Which orbitals give the best lower bound from a few operators: 6 electrons in 5 orbitals of BeCl⁺ at 2.85 Å

BeCl⁺, with its nuclei 2.85 Å apart along z. We keep 6 electrons in 5 atom-centred combinations of RHF/cc-pVDZ orbitals, and freeze the other 14. They are 1 = s(Be), 2 = p(Cl→Be), 3 = px(Cl), 4 = py(Cl), 5 = px(Be).

Let a_p and b_p remove an up and a down electron from orbital p, and E_pq = a_p†a_q + b_p†b_q. Then H = Σ h_pq E_pq + ½ Σ (pq|rs) (E_pq E_rs − δ_qr E_ps) is defined by these rounded integrals, with h_pq = h_qp and (pq|rs) = (qp|rs) = (rs|pq). Any others are set to zero. That can drop small repulsion integrals, apart from their mean field, which we add to h. With that and the rounding, this H is only a model of the active space. Energies are in millihartree.
h11 = −1726, h22 = −2821, h33 = −2765, h44 = −2759, h55 = −1392, h12 = −48, h35 = −16
(11|11) = 406, (11|22) = 234, (11|33) = 209, (11|44) = 210, (11|55) = 354, (22|22) = 552, (22|33) = 481, (22|44) = 479, (22|55) = 185, (33|33) = 535, (33|44) = 474, (33|55) = 172, (44|44) = 530, (44|55) = 171, (55|55) = 367
(12|12) = 4, (14|14) = 2, (15|15) = 69, (23|23) = 32, (24|24) = 31, (34|34) = 29
(11|12) = 9, (22|12) = −5, (33|12) = −8, (33|35) = −2, (44|12) = −8, (55|12) = 4, (55|35) = −2
(13|15) = 2, (15|23) = 5

E₀ is the lowest energy of this finite-basis H for 6 electrons with total spin 0. ⟨H⟩ is linear in the moments γ_pq = ⟨E_pq⟩ and Γ(pq|rs) = ⟨E_pq E_rs⟩ − δ_qr γ_ps, the spin-free one- and two-electron reduced density matrices (RDMs). As H is real, we can take the state to be real, with γ_pq = γ_qp and Γ(pq|rs) = Γ(rs|pq) = Γ(qp|sr). Minimizing ⟨H⟩ over all values of the moments that meet a chosen set of necessary conditions is a semidefinite program, and gives a lower bound (the variational 2-RDM method, or bootstrap).

Our operators are the excitations E_pq, the triplet excitations M_pq = √6 b_p†a_q, the singlet pairs S_pq = b_q a_p + b_p a_q, the triplet pairs T_pq = √6 a_q a_p, the hole pairs S† and T†, and c_p = √2 a_p and c†. The square roots only clear fractions. Averaging a state over all directions of its spin leaves γ and Γ unchanged, so we always do so, for trial states too. Then γ and Γ determine the averages of our operators' products. Normal ordering gives
⟨E_pq†E_rs⟩ = δ_pr γ_qs + Γ(qp|rs)
⟨S_pq†S_rs⟩ = Γ(pr|qs) + Γ(ps|qr)
⟨T_pq†T_rs⟩ = Γ(pr|qs) − Γ(ps|qr)
For holes, add 2δ_pq w_rs + 2δ_rs w_pq − δ_ps w_rq − δ_rq w_ps to each Γ(pq|rs), where w = δ − γ.

The N-representability conditions that we impose are:
- Sum rules, two for the number of electrons and one for the total spin: Σ γ_pp = 6, Σ_r Γ(pq|rr) = 5γ_pq and Σ_r Γ(pr|rq) = −γ_pq.
- Box bounds: 0 ≤ γ_pp ≤ 2, 0 ≤ Γ(pp|qq) ≤ 4, and any other γ is within ±1 and Γ within ±2.
- ⟨A†A⟩ ≥ 0 for each single operator A above.
- The square O†O has ⟨O†O⟩ ≥ 0 for every real combination O of the operators in a chosen basis, so that their moment matrix ⟨A†B⟩ is positive semidefinite. It has a block for each type of operator, and the constant 1 counts as type E. Complete blocks give the P (S, T), Q (S†, T†) and G (E, M) conditions.

This H is small enough to diagonalize, so we do that first. To make a trial state, we take the main kets of the exact lowest state, and optimize and round their amplitudes. This trial state, which we don't normalize, gives an upper bound. In its kets, pq creates the singlet pair a_p†b_q† + a_q†b_p†, and pp creates a_p†b_p†.
ψ = 50|12 33 44⟩ + 27|22 33 44⟩ + 22|11 33 44⟩ + 7|22 35 44⟩ + 5|12 35 44⟩ − 2|33 44 55⟩ + |11 35 44⟩ + |15 23 44⟩
Its energy is U ≈ −9842.949, and its correlation energy, counted from the determinant of its most occupied natural orbitals, is 45. The orbitals hold 0.95, 1.05, 1.97, 2.00 and 0.03 electrons. By the gap we mean U minus the lower bound, and by a gain or loss a rise or fall of the lower bound. We also solve with complete blocks beforehand, and use that bound and E₀ to judge our progress and decide when to stop.

We start with these operators in the basis:
Complete blocks: M, S†
The bound is then −9956.6.

A complete block is the same condition in any orbitals, but a few operators are not, and nor are the box bounds. We add up to 16 operators in these orbitals, and then start again in localized orbitals that span the same space. To set that budget, we made a first run in each set of orbitals, not shown here. Each could go past 16 operators while its gap was still large, but had to stop once it had 28 or more. They added 17 and 16 respectively. We took the smallest number, but at least 16. At each step we look for single operators or small groups that would rule out the current minimizer, and shortlist them, mainly by cheap estimates that use ψ. We try each candidate by solving again, and keep the one that raises the bound most per operator. Those that we show or work through are picked afterwards: the winner, and a sample that favours large gains and violations. Choices are made before rounding, and ties or very near ties are broken arbitrarily. Gains, losses and computed bounds follow from the rounded gaps, so a very small gain or loss shows as zero. Moments, matrix entries, weights and other diagnostics are each rounded from unrounded values, so they can disagree in the last digits, or show as zero when small. Numbers are computed in floating point unless they are called proved. Proved bounds are rounded outwards, and the windows between them come from the printed numbers, as do percentages. By the minimizer we mean the optimal moments, taken near their analytic centre if they aren't unique.

The dual solution is a certificate: it writes ⟨H⟩ as the bound plus nonnegative terms, such as weighted squares. A term's slack is its value in ψ, so the slacks add up to the gap and show where the bound, or ψ, falls short. In a tight certificate, an operator's square can therefore have a large weight only if the operator nearly annihilates ψ. A certificate's split into squares isn't unique, so squares that we quote in different places can come from different splits. If a square averages to −v at the minimizer, forcing it up to zero should raise the bound by about kv²/2, where k is its stiffness. A new operator often gains more than that, since it allows other squares too. One extra solve gives the stiffness of every square: 1/k = gᵀ(∇²Φ)⁻¹g, where g is the gradient of that average with respect to the independent moments, and Φ = −μ Σ log det is the interior-point solver's barrier, summed over the blocks and scalar inequalities, at the central path's point with μ = gap/200. These estimates can be a poor guide, so we leave them out at steps where box bounds account for much of the gap, and out of a step's table, or its set of worked examples, if that has an estimate far above the gap.

Step 1. The gap is 113.7. We try 22 candidates, and show 12.
(a) The minimizer has Γ(22|55) = 1.75 (0.04 in ψ), γ11 = 0.94, γ22 = 1.13, γ55 = 0.88, Γ(11|11) = 0.04, Γ(11|22) = 0.97, Γ(11|55) = 0, Γ(22|22) = 0.28 and Γ(55|55) = 0.01. For O = E22 − E55 − 0.5 E11,
⟨O†O⟩ = [γ22 + Γ(22|22)] + [γ55 + Γ(55|55)] + 0.25[γ11 + Γ(11|11)] − 2Γ(22|55) − Γ(11|22) + Γ(11|55) = 1.41 + 0.89 + 0.25 − 3.50 − 0.97 + 0.00 = −1.92, against 0.75 in ψ.
Adding E11, E22 and E55 would give the enlarged matrix the lowest eigenvalue −0.86, whose eigenvector's square has stiffness 210, which suggests a gain of 78. They gain 61.1.
(b) The minimizer has Γ(25|52) = −0.88 (−0.02 in ψ; coefficient 0 in ⟨H⟩), Γ(23|52) = −0.54 (−0.11 in ψ; coefficient 0 in ⟨H⟩) and Γ(23|32) = −0.35. For O = E52 + 0.6 E32,
⟨O†O⟩ = [γ22 + Γ(25|52)] + 0.36[γ22 + Γ(23|32)] + 1.2Γ(23|52) = 0.250 + 0.281 − 0.648 = −0.117, against 0.91 in ψ.
Adding E32 and E52 would give eigenvalue −0.083 and stiffness 37, so we expect 0.1. They gain 0.5.
(c) The minimizer has Γ(11|11) = 0.037 (0.15 in ψ), Γ(11|12) = 0.15, Γ(12|21) = 0.77, Γ(15|15) = −0.026, Γ(15|25) = 0.018 and Γ(55|55) = 0.009. For O = S55 + 0.9 S11 − 0.2 S12,
⟨O†O⟩ = 2Γ(55|55) + 1.62Γ(11|11) + 0.04[Γ(11|22) + Γ(12|21)] + 3.6Γ(15|15) − 0.8Γ(15|25) − 0.72Γ(11|12) = 0.018 + 0.060 + 0.070 − 0.094 − 0.014 − 0.108 = −0.068, against 0.038 in ψ.
Adding S11, S12 and S55 would give eigenvalue −0.037 and stiffness 200, so we expect 0.1. They gain 0.5.
Gains from other candidates: E11 and E33 → 6.5; E11, E33 and E55 → 59.8; E13 and E23 → 0.0; E22 and E55 → 14.7; E25 and E31 → 0.1; T12† and T35† → 0.1; T13† and T15† → 1.7; T13† and T25† → 0.2; T15† and T25† → 2.7.
We keep E11, E22 and E55. The new certificate has E22 in the square of E55 − 0.65 E22 + 0.55 E11, with weight 82.

Step 2. The gap is 52.6. We try 22 candidates, and show 11.
(a) The minimizer has Γ(33|33) = 1.29 (1.94 in ψ) and Γ(33|55) = 0.47 (0.03 in ψ). For A = E11, B = E33, C = E21 and D = E55,
⟨A†A⟩ = γ11 + Γ(11|11) = 1.06
⟨A†B⟩ = Γ(11|33) = 1.67, ⟨B†B⟩ = γ33 + Γ(33|33) = 2.94
⟨A†C⟩ = Γ(11|12) = 0.33, ⟨B†C⟩ = Γ(12|33) = 1.53, ⟨C†C⟩ = γ11 + Γ(12|21) = 1.30
⟨A†D⟩ = Γ(11|55) = 0, ⟨B†D⟩ = Γ(33|55) = 0.47, ⟨C†D⟩ = Γ(12|55) = −0.03, ⟨D†D⟩ = γ55 + Γ(55|55) = 0.38
So O = A − B + 0.7C + 0.7D has ⟨O†O⟩ = −0.88, against 0.43 in ψ.
Adding E21 and E33 would give eigenvalue −0.46 and stiffness 120, so we expect 13. They gain 31.8, and separately they gain 18.3 and 5.2.
(b) The minimizer has Γ(22|55) = 0.58 (0.04 in ψ). For A = E55, B = E22 and C = E21,
⟨A†A⟩ = γ55 + Γ(55|55) = 0.38
⟨A†B⟩ = Γ(22|55) = 0.58, ⟨B†B⟩ = γ22 + Γ(22|22) = 1.66
⟨A†C⟩ = Γ(12|55) = −0.03, ⟨B†C⟩ = γ12 + Γ(12|22) = 1.28, ⟨C†C⟩ = γ11 + Γ(12|21) = 1.30
So O = A − 0.9B + 0.8C has ⟨O†O⟩ = −0.38, against 0.39 in ψ.
Adding E21 would give eigenvalue −0.27 and stiffness 260, so we expect 9.5. It gains 18.3.
Gains from other candidates: E33 → 5.2; E33 and E35 → 12.3; E35 → 6.5; E44 → 4.7; S11, S12 and S55 → 4.0; T13, T15 and T25 → 1.6; T15, T23 and T25 → 1.2; T13†, T15† and T25† → 1.2; T14† and T24† → 0.2.
We keep E21, which moves an electron from s(Be) to p(Cl→Be). To see why E22 and E21 go together, note that E22|22 33 44⟩ = E21|12 33 44⟩. These kets have amplitudes 27 and 50 in ψ, so they cancel in E22 − 0.54 E21. Its square averages to 0.49 in ψ, against 1.3 for E22 alone. The new certificate has E21 in the square of E55 − 0.73 E22 + 0.55 E11 + 0.27 E21, with weight 86, and its cross terms with E21 supply −34 of the coefficient −96 of γ12 in ⟨H⟩.

Step 3. The gap is 34.3. We try 22 candidates, and show 8.
Slack in each block or other part of the certificate, leaving out any that rounds to zero: box bounds 0.3, single operators 1.2, E 11.2, M 13.6, S† 8.0.
Terms with most slack, taking at most one from each block: the square of E55 − 0.73 E22 + 0.55 E11 + 0.27 E21 with weight 86 has 11; the square of M15 − 0.35 M51 + 0.29 M52 − 0.28 M13 + … with weight 15 has 9; the square of S11† + 0.61 S12† + 0.24 S55† + 0.17 S33† + … with weight 37 has 8.
(a) The minimizer has Γ(15|15) = −0.31 (−0.01 in ψ; coefficient 69 in ⟨H⟩, counting every term with this moment), Γ(11|11) = 0.24 and Γ(55|55) = 0.04. For O = S55 + 0.7 S11,
⟨O†O⟩ = 2Γ(55|55) + 0.98Γ(11|11) + 2.8Γ(15|15) = 0.08 + 0.24 − 0.87 = −0.55, against 0.11 in ψ.
Adding S11 and S55 would give eigenvalue −0.37 and stiffness 78, so we expect 5.3. They gain 5.3.
(b) The minimizer has Γ(22|55) = 0.64 (0.04 in ψ) and Γ(11|22) = 1.06 (0.79 in ψ). For A = E55, B = E11, C = E12 and D = E22,
⟨A†A⟩ = γ55 + Γ(55|55) = 0.40
⟨A†B⟩ = Γ(11|55) = 0, ⟨B†B⟩ = γ11 + Γ(11|11) = 1.22
⟨A†C⟩ = Γ(12|55) = 0.25, ⟨B†C⟩ = γ12 + Γ(11|12) = 1.02, ⟨C†C⟩ = γ22 + Γ(12|21) = 1.49
⟨A†D⟩ = Γ(22|55) = 0.64, ⟨B†D⟩ = Γ(11|22) = 1.06, ⟨C†D⟩ = Γ(12|22) = 0.37, ⟨D†D⟩ = γ22 + Γ(22|22) = 2.08
So O = A + 0.9B − 0.6C − 0.6D has ⟨O†O⟩ = −0.37, against 0.24 in ψ.
Adding E12 would give eigenvalue −0.17 and stiffness 1000, so we expect 14. It gains 18.1.
Gains from other candidates: the constant → 16.2; E15 and E25 → 0.2; E25 and E31 → 0.9; S11, S12 and S55 → 7.2; T15 and T25 → 2.8; T13† and T23† → 1.6.
We keep E12, which moves an electron from p(Cl→Be) to s(Be). Note that E11|11 33 44⟩ = E12|12 33 44⟩. These kets have amplitudes 22 and 50 in ψ, so they cancel in E11 − 0.44 E12. Its square averages to 0.46 in ψ, against 1.1 for E11 alone. The new certificate has E12 in the square of E55 + 0.82 E11 − 0.79 E22 − 0.35 E12 + …, with weight 85, and its cross terms with E12 supply −48 of the coefficient −96 of γ12 in ⟨H⟩.

Step 4. The gap is 16.17. We try 22 candidates, and show 8.
add | lowest eigenvector of the enlarged matrix | eigenvalue −v | eigenvector's square in ψ | k | kv²/2 | gain
1 | 0.6 E55 + 0.6 E11 + 0.2 E21 − 0.6 + … | −0.059 | 0.011 | 3400 | 5.9 | 8.47
E33 | 0.6 E11 + 0.6 E55 − 0.4 E33 + 0.4 E21 + … | −0.16 | 0.085 | 160 | 2.0 | 6.28
S11, S12, S55 | 0.7 S55 + 0.7 S11 − 0.2 S12 | −0.48 | 0.015 | 95 | 11 | 8.93
S11, S55 | 0.8 S55 + 0.6 S11 | −0.43 | 0.092 | 91 | 8.4 | 7.86
T13, T15, T25 | 0.9 T15 + 0.4 T25 − 0.2 T13 | −0.11 | 0.012 | 84 | 0.51 | 0.93
T13†, T23† | T23† − 0.3 T13† | −0.026 | 0.046 | 82 | 0.03 | 0.13
T13†, T23†, T25† | 0.7 T23† − 0.6 T13† + 0.2 T25† | −0.13 | 0.024 | 20 | 0.17 | 0.48
T15†, T23† | T23† − 0.06 T15† | −0.010 | 0.015 | 850 | 0.04 | 0.12
We keep the constant.

In tables, O combines the new operators, and perhaps some already in the basis, so that its square has a negative average at the minimizer.

Steps 5 to 11, showing only what we keep:
step | gap | add | O | ⟨O†O⟩ | in ψ | gain
5 | 7.70 | S11, S55 | S55 + 0.6 S11 | −0.24 | 0.079 | 4.06
6 | 3.64 | E35 | E35 − 0.3 E22 | −0.035 | 0.019 | 0.84
7 | 2.795 | S12 | S55 + 0.7 S11 − 0.3 S12 | −0.058 | 0.0021 | 0.565
8 | 2.230 | E53 | E11 + 0.84 E55 + 0.3 E21 − 0.2 E12 − 0.06 E53 − 1.07 | −0.0012 | 0.0035 | 0.151
9 | 2.079 | E33 | E35 − 0.275 E33 − 0.12 E22 − 0.11 E21 − 0.01 E53 + 0.49 | −0.00028 | 0.0066 | 0.059
10 | 2.020 | S22 | S55 + 0.5 S22 + 0.4 S11 − 0.4 S12 | −0.017 | 0.0056 | 0.058
11 | 1.962 | S13, S15 | S15 − 0.05 S13 | −0.0022 | 0.00011 | 0.150

With 15 operators added, the bound is −9844.761 and the gap is 1.812. We stop here, because little is left to gain in this way.

The sum-of-squares certificate for the conditions that we chose, rounded to rational numbers and verified in exact arithmetic, proves E₀ ≥ −9844.762. These are some of its main squares:
weight | operator | slack
126 | E11 + 0.75 E55 + 0.39 E21 − 0.4 + … | 0.47
14 | M22 + 0.61 M11 + 0.42 M12 − 0.36 M55 + … | 0.18
5.0 | S11† + 0.81 S12† + 0.55 S22† + 0.31 S35† + … | 0.13
The sum M11 + M22 is √6 times the spin-lowering operator of s(Be) and p(Cl→Be) together, whose spins largely cancel: its square averages to 0.004 in ψ, against 2.4 for M22 alone.
Note that S11†|22 33 44⟩ = −S12†|12 33 44⟩. These kets have amplitudes 27 and 50 in ψ, so they cancel in S11† + 0.54 S12†. Its square averages to 0.029 in ψ, against 0.52 for S11† alone.

With the trial state, we have proved −9844.762 ≤ E₀ ≤ −9842.949, a window of 1.813, or 4.0% of ψ's correlation energy. Our earlier diagonalization gave E₀ ≈ −9843.536, so the lower bound is off by 1.226 and the upper by 0.587.

Now take localized orbitals. In terms of the first set of orbitals χ, they are:
1 = σ(Be–Cl) ≈ 0.69χ1 + 0.72χ2
2 = px(Cl) ≈ χ3 + 0.08χ5
3 = py(Cl) ≈ χ4
4 = px(Be) ≈ −0.08χ3 + χ5
5 = σ*(Be–Cl) ≈ 0.72χ1 − 0.69χ2
The integrals are rounded afresh, so E₀ may change a little:
h11 = −2349, h22 = −2759, h33 = −2759, h44 = −1399, h55 = −2196, h15 = 545, h24 = 92
(11|11) = 367, (11|22) = 344, (11|33) = 344, (11|44) = 269, (11|55) = 353, (22|22) = 530, (22|33) = 472, (22|44) = 175, (22|55) = 345, (33|33) = 530, (33|44) = 173, (33|55) = 345, (44|44) = 365, (44|55) = 270, (55|55) = 353
(12|12) = 17, (13|13) = 17, (14|14) = 31, (15|15) = 123, (23|23) = 29, (24|24) = 4, (25|25) = 16, (35|35) = 16, (45|45) = 38
(11|15) = −36, (11|24) = −5, (22|15) = −135, (22|24) = −30, (33|15) = −135, (33|24) = −25, (44|15) = 83, (44|24) = 12, (55|15) = −37, (55|24) = −7
(12|14) = 5, (12|25) = −15, (12|45) = 7, (13|35) = −15, (14|25) = 2, (14|45) = 34, (15|24) = 18, (23|34) = −2

As before, we first diagonalize H, solve with complete blocks, and make a trial state:
ψ = 50|11 22 33⟩ − 17|22 33 55⟩ + 2|11 24 33⟩ − 2|11 33 55⟩ − 2|15 24 33⟩ − |22 33 44⟩
Its energy is U ≈ −9838.734, and its correlation energy, counted from its first ket, is 46. The orbitals hold 1.79, 1.99, 2.00, 0.01 and 0.21 electrons.

With the same starting basis, the bound is −10232.

Step 1. The gap is 393. We try 22 candidates, and show 10.
Slack by part: box bounds 199, single operators 50, M 45, S† 99.
(a) The minimizer has Γ(15|44) = −2 (−0.01 in ψ; coefficient 166 in ⟨H⟩), Γ(14|45) = 1.81 (0.00 in ψ; coefficient 68 in ⟨H⟩), Γ(11|44) = 0.57, Γ(14|41) = −0.14, Γ(44|55) = 0.58 and Γ(45|54) = −0.13. For O = T14 − T45,
⟨O†O⟩ = [Γ(11|44) − Γ(14|41)] + [Γ(44|55) − Γ(45|54)] − 2[Γ(14|45) − Γ(15|44)] = 0.71 + 0.71 − 7.62 = −6.20, against 0.01 in ψ.
Adding T14 and T45 would constrain Γ(15|44), whose box-bound term has slack 199. They gain 273.
(b) The minimizer has Γ(33|44) = 2.14 (0.02 in ψ), Γ(15|51) = −1.16 (0.00 in ψ; coefficient 123 in ⟨H⟩), γ33 = 1.41, γ44 = 1.08, γ55 = 1.16, Γ(15|33) = 0.66, Γ(33|33) = 0.83 and Γ(44|44) = 0.43. For O = E15 + 0.9 E44 − 0.6 E33,
⟨O†O⟩ = [γ55 + Γ(15|51)] + 0.81[γ44 + Γ(44|44)] + 0.36[γ33 + Γ(33|33)] + 1.8Γ(15|44) − 1.2Γ(15|33) − 1.08Γ(33|44) = 0.00 + 1.22 + 0.81 − 3.60 − 0.79 − 2.31 = −4.67, against 1.6 in ψ.
Adding E15, E33 and E44 would constrain Γ(15|44), whose box-bound term has slack 199. They gain 276.
(c) For O = E15 + 0.7 E44,
⟨O†O⟩ = [γ55 + Γ(15|51)] + 0.49[γ44 + Γ(44|44)] + 1.4Γ(15|44) = 0.00 + 0.74 − 2.80 = −2.06, against 0.21 in ψ.
Adding E15 and E44 would constrain Γ(15|44), whose box-bound term has slack 199. They gain 260.
Gains from other candidates: E12 and E52 → 0; E14, E25 and E54 → 83; E14 and E54 → 74; E15 and E22 → 8; E15, E44 and E51 → 339; T13† and T35† → 33; T14† and T45† → 158.
We keep T14 and T45. Since T14 takes an electron from the nearly empty px(Be), it nearly annihilates ψ, and its square averages to only 0.017 there. The new certificate has T14 in the square of T14 − 0.9 T45, with weight 59, and its cross terms with T14 supply 106 of the coefficient 166 of Γ(15|44) in ⟨H⟩.

Step 2. The gap is 119.5. We try 22 candidates, and show 11.
(a) The minimizer has γ44 = 0.81 (0.01 in ψ). For A = T14† and B = T45†,
⟨A†A⟩ = 6 − 3γ11 − 3γ44 + Γ(11|44) − Γ(14|41) = 0
⟨A†B⟩ = 3γ15 + Γ(14|45) − Γ(15|44) = 0.97, ⟨B†B⟩ = 6 − 3γ44 − 3γ55 + Γ(44|55) − Γ(45|54) = 3.31
So O = A − 0.3B has ⟨O†O⟩ = −0.28, against 1.1 in ψ.
Adding T14† and T45† would give eigenvalue −0.26 and stiffness 90, so we expect 3.0. They gain 2.1.
(b) The minimizer has Γ(15|44) = −0.81 (−0.01 in ψ; coefficient 166 in ⟨H⟩), γ11 = 1.55, γ44 = 0.81, γ55 = 0.53, Γ(15|15) = −0.76, Γ(15|51) = −0.07 and Γ(44|44) = 0.04. For O = E15 + 0.8 E44 + 0.7 E51,
⟨O†O⟩ = [γ55 + Γ(15|51)] + 0.64[γ44 + Γ(44|44)] + 0.49[γ11 + Γ(15|51)] + 2.72Γ(15|44) + 1.4Γ(15|15) = 0.46 + 0.54 + 0.73 − 2.20 − 1.06 = −1.53, against 0.24 in ψ.
Adding E15, E44 and E51 would give eigenvalue −0.73 and stiffness 310, so we expect 83. They gain 66.6.
(c) The minimizer has Γ(15|44) = −0.81 (−0.01 in ψ; coefficient 166 in ⟨H⟩) and Γ(14|45) = 0.39 (0.00 in ψ; coefficient 68 in ⟨H⟩). For A = T45, B = T14 and C = T12,
⟨A†A⟩ = Γ(44|55) − Γ(45|54) = 1.341
⟨A†B⟩ = Γ(14|45) − Γ(15|44) = 1.208, ⟨B†B⟩ = Γ(11|44) − Γ(14|41) = 1.09
⟨A†C⟩ = Γ(14|25) − Γ(15|24) = 2.03, ⟨B†C⟩ = Γ(11|24) − Γ(12|41) = 1.56, ⟨C†C⟩ = Γ(11|22) − Γ(12|21) = 3.84
So O = A − 0.8B − 0.2C has ⟨O†O⟩ = −0.053, against 0.20 in ψ.
Adding T12 would give eigenvalue −0.032 and stiffness 450, so we expect 0.2. It gains 0.9.
Gains from other candidates: E12 and E45 → 0.8; E12, E45 and E52 → 1.1; E33, E44 and E51 → 2.4; E41 and E45 → 0.6; S14 and S45 → 0.9; T25 → 1.0; T12† and T14† → 0.2; T15† and T24† → 1.1.
We keep E15, E44 and E51. Note that E15|22 33 55⟩ = E51|11 22 33⟩. These kets have amplitudes −17 and 50 in ψ, so they cancel in E15 + 0.34 E51. Its square averages to 0.013 in ψ, against 0.22 for E15 alone. The new certificate has E51 in the square of E15 + 0.94 E44 + 0.44 E51, with weight 106, and its cross terms with E51 supply 93 of the coefficient 123 of Γ(15|15) in ⟨H⟩.

Step 3. The gap is 52.9. We try 22 candidates, and show 11.
Terms with most slack: the square of M14 + 0.91 M21 + 0.71 M54 − 0.6 M45 + … with weight 8.1 has 17; the square of S15† + 0.87 S11† + 0.52 S24† + 0.49 S44† + … with weight 16 has 13.
(a) The minimizer has Γ(15|24) = −0.93 (−0.14 in ψ; coefficient 36 in ⟨H⟩) and Γ(15|51) = −0.57 (0.00 in ψ; coefficient 123 in ⟨H⟩). For A = E15, B = E42 and C = E44,
⟨A†A⟩ = γ55 + Γ(15|51) = 0.40
⟨A†B⟩ = Γ(15|24) = −0.93, ⟨B†B⟩ = γ22 + Γ(24|42) = 1.57
⟨A†C⟩ = Γ(15|44) = −0.38, ⟨B†C⟩ = γ24 + Γ(24|44) = 0.20, ⟨C†C⟩ = γ44 + Γ(44|44) = 0.59
So O = A + 0.5B + 0.4C has ⟨O†O⟩ = −0.27, against 0.60 in ψ.
Adding E42 would give eigenvalue −0.24 and stiffness 180, so we expect 5.2. It gains 13.6.
(b) The minimizer has γ55 = 0.97 (0.21 in ψ). For A = T15† and B = T24†,
⟨A†A⟩ = 6 − 3γ11 − 3γ55 + Γ(11|55) − Γ(15|51) = 0.16
⟨A†B⟩ = Γ(12|54) − Γ(14|52) = −0.72, ⟨B†B⟩ = 6 − 3γ22 − 3γ44 + Γ(22|44) − Γ(24|42) = 0.67
So O = A + 0.7B has ⟨O†O⟩ = −0.52, against 0.006 in ψ.
Adding T15† and T24† would give eigenvalue −0.35 and stiffness 17, so we expect 1.0. They gain 1.3.
(c) The minimizer has Γ(14|54) = −0.34 (0.00 in ψ; coefficient 68 in ⟨H⟩), Γ(15|51) = −0.57 (0.00 in ψ; coefficient 123 in ⟨H⟩), Γ(11|11) = 1.33, Γ(11|15) = −0.30, Γ(11|55) = 1.39, Γ(14|14) = −0.23 and Γ(44|44) = 0.23. For O = S44 + 0.8 S15 + 0.3 S11,
⟨O†O⟩ = 2Γ(44|44) + 0.64[Γ(11|55) + Γ(15|51)] + 0.18Γ(11|11) + 3.2Γ(14|54) + 1.2Γ(14|14) + 0.96Γ(11|15) = 0.46 + 0.52 + 0.24 − 1.09 − 0.28 − 0.29 = −0.44, against 0.28 in ψ.
Adding S11, S15 and S44 would give eigenvalue −0.25 and stiffness 100, so we expect 3.1. They gain 2.3.
Gains from other candidates: the constant → 0.8; E24 → 12.6; S14 and S45 → 20.6; S15, S44 and S55 → 6.0; T12 → 0.3; T25 → 0.3; T12†, T14† and T45† → 2.3; T12† and T45† → 1.3.
We keep E42, which moves an electron from px(Cl) to px(Be). The new certificate has E42 in the square of E15 + 0.95 E44 + 0.45 E51 + 0.15 E42, with weight 105, and its cross terms with E42 supply 32 of the coefficient 36 of Γ(15|24) in ⟨H⟩.

Step 4. The gap is 39.3. We try 22 candidates, and show 8.
Terms with most slack: the square of S15† + 0.83 S11† + 0.49 S44† + 0.48 S24† + … with weight 19 has 16; the square of M54 + 0.41 M21 − 0.31 M45 − 0.24 M41 + … with weight 18 has 12; the square of E15 + 0.95 E44 + 0.45 E51 + 0.15 E42 with weight 105 has 6.
add | eigenvector | −v | in ψ | k | kv²/2 | gain
E11, E24, E33 | 0.5 E33 − 0.5 E24 − 0.4 E15 − 0.4 E44 + … | −0.54 | 0.22 | 35 | 5.1 | 12.1
E11, E33 | 0.5 E33 − 0.5 E15 − 0.5 E44 − 0.5 E11 + … | −0.35 | 0.17 | 120 | 7.4 | 11.9
E24 | 0.6 E24 + 0.5 E15 + 0.5 E44 + 0.4 E51 + … | −0.17 | 0.071 | 160 | 2.3 | 4.5
E24, E33 | 0.7 E24 + 0.4 E44 + 0.4 E15 + 0.3 E51 + … | −0.27 | 0.30 | 51 | 1.9 | 4.7
E55 | 0.7 E15 + 0.5 E44 + 0.4 E51 + 0.2 E55 + … | −0.052 | 0.10 | 1300 | 1.8 | 3.5
S14, S45 | 0.7 S14 + 0.7 S45 | −0.36 | 0.001 | 420 | 27 | 18.7
T25 | 0.8 T14 − 0.6 T45 − 0.1 T25 | −0.030 | 0.026 | 280 | 0.1 | 0.2
T23†, T34† | T23† + 0.2 T34† | −0.068 | 0 | 320 | 0.7 | 1.9
We keep S14 and S45. Since S14 takes an electron from the nearly empty px(Be), it nearly annihilates ψ, and its square averages to only 0.0057 there. The new certificate has S14 in the square of S14 + 0.87 S45, with weight 45, and its cross terms with S14 supply 79 of the coefficient 166 of Γ(15|44) in ⟨H⟩.

Step 5. The gap is 20.56. We try 22 candidates, and show 7.
add | eigenvector | −v | in ψ | k | kv²/2 | gain
1 | 0.7 E15 + 0.6 E44 + 0.3 E51 + 0.1 + … | −0.010 | 0.030 | 4100 | 0.21 | 0.47
E11, E24, E33 | 0.5 E24 + 0.5 E15 − 0.4 E33 + 0.4 E44 + … | −0.37 | 0.16 | 38 | 2.6 | 7.32
E14, E21, E54 | 0.7 E54 + 0.5 E21 − 0.5 E14 | −0.091 | 0.0006 | 70 | 0.29 | 0.61
E24 | 0.6 E15 + 0.5 E24 + 0.5 E44 + 0.4 E51 + … | −0.15 | 0.040 | 140 | 1.6 | 4.57
S15, S44, S55 | 0.8 S44 + 0.6 S15 + 0.3 S55 | −0.33 | 0.063 | 71 | 3.9 | 3.02
T25 | 0.8 T14 − 0.6 T45 − 0.1 T25 | −0.030 | 0.027 | 540 | 0.24 | 0.47
T23†, T34† | T23† + 0.2 T34† | −0.056 | 0 | 300 | 0.47 | 1.18
We keep E24, which moves an electron from px(Be) to px(Cl).

Steps 6 to 8, showing only what we keep:
step | gap | add | O | ⟨O†O⟩ | in ψ | gain
6 | 15.99 | S11, S15, S44, S55 | S44 + 0.8 S15 + 0.6 S55 + 0.3 S11 | −1.0 | 0.03 | 10.00
7 | 5.99 | E22 | E24 + 0.2 E51 − 0.15 E22 | −0.045 | 0.079 | 1.06
8 | 4.93 | E11, E55 | E24 − 0.3 E22 + 0.3 E55 + 0.2 E11 + 0.2 E51 | −0.040 | 0.040 | 1.90

With 16 operators added, the bound is −9841.76 and the gap is 3.03.

The sum-of-squares certificate for the conditions that we chose, rounded to rational numbers and verified in exact arithmetic, proves E₀ ≥ −9841.77. These are some of its main squares:
weight | operator | slack
122 | E15 + 0.73 E44 + 0.35 E51 − 0.15 E22 + … | 0.89
37 | S44 + 0.42 S15 + 0.32 S55 + 0.16 S11 | 0.22
19 | M44 + 0.6 M15 + 0.57 M22 − 0.19 M51 + … | 0.21

With the trial state, we have proved −9841.77 ≤ E₀ ≤ −9838.73, a window of 3.04, or 6.6% of ψ's correlation energy. Our earlier diagonalization gave E₀ ≈ −9839.61, so the lower bound is off by 2.16 and the upper by 0.88.

Each set of orbitals has its own trial state, and complete blocks would leave them gaps of 1.344 and 1.705. So to compare them, we give how far each gap is above that:
operators added, at most | atom-centred orbitals | localized orbitals
0 | 112.4 | 391
3 | 51.3 | 117.8
6 | 6.36 | 37.6
10 | 0.886 | 14.28
13 | 0.618 | 4.28
16 | 0.468 | 1.32
The search in atom-centred orbitals stopped at 15 operators, so its column can't improve beyond that.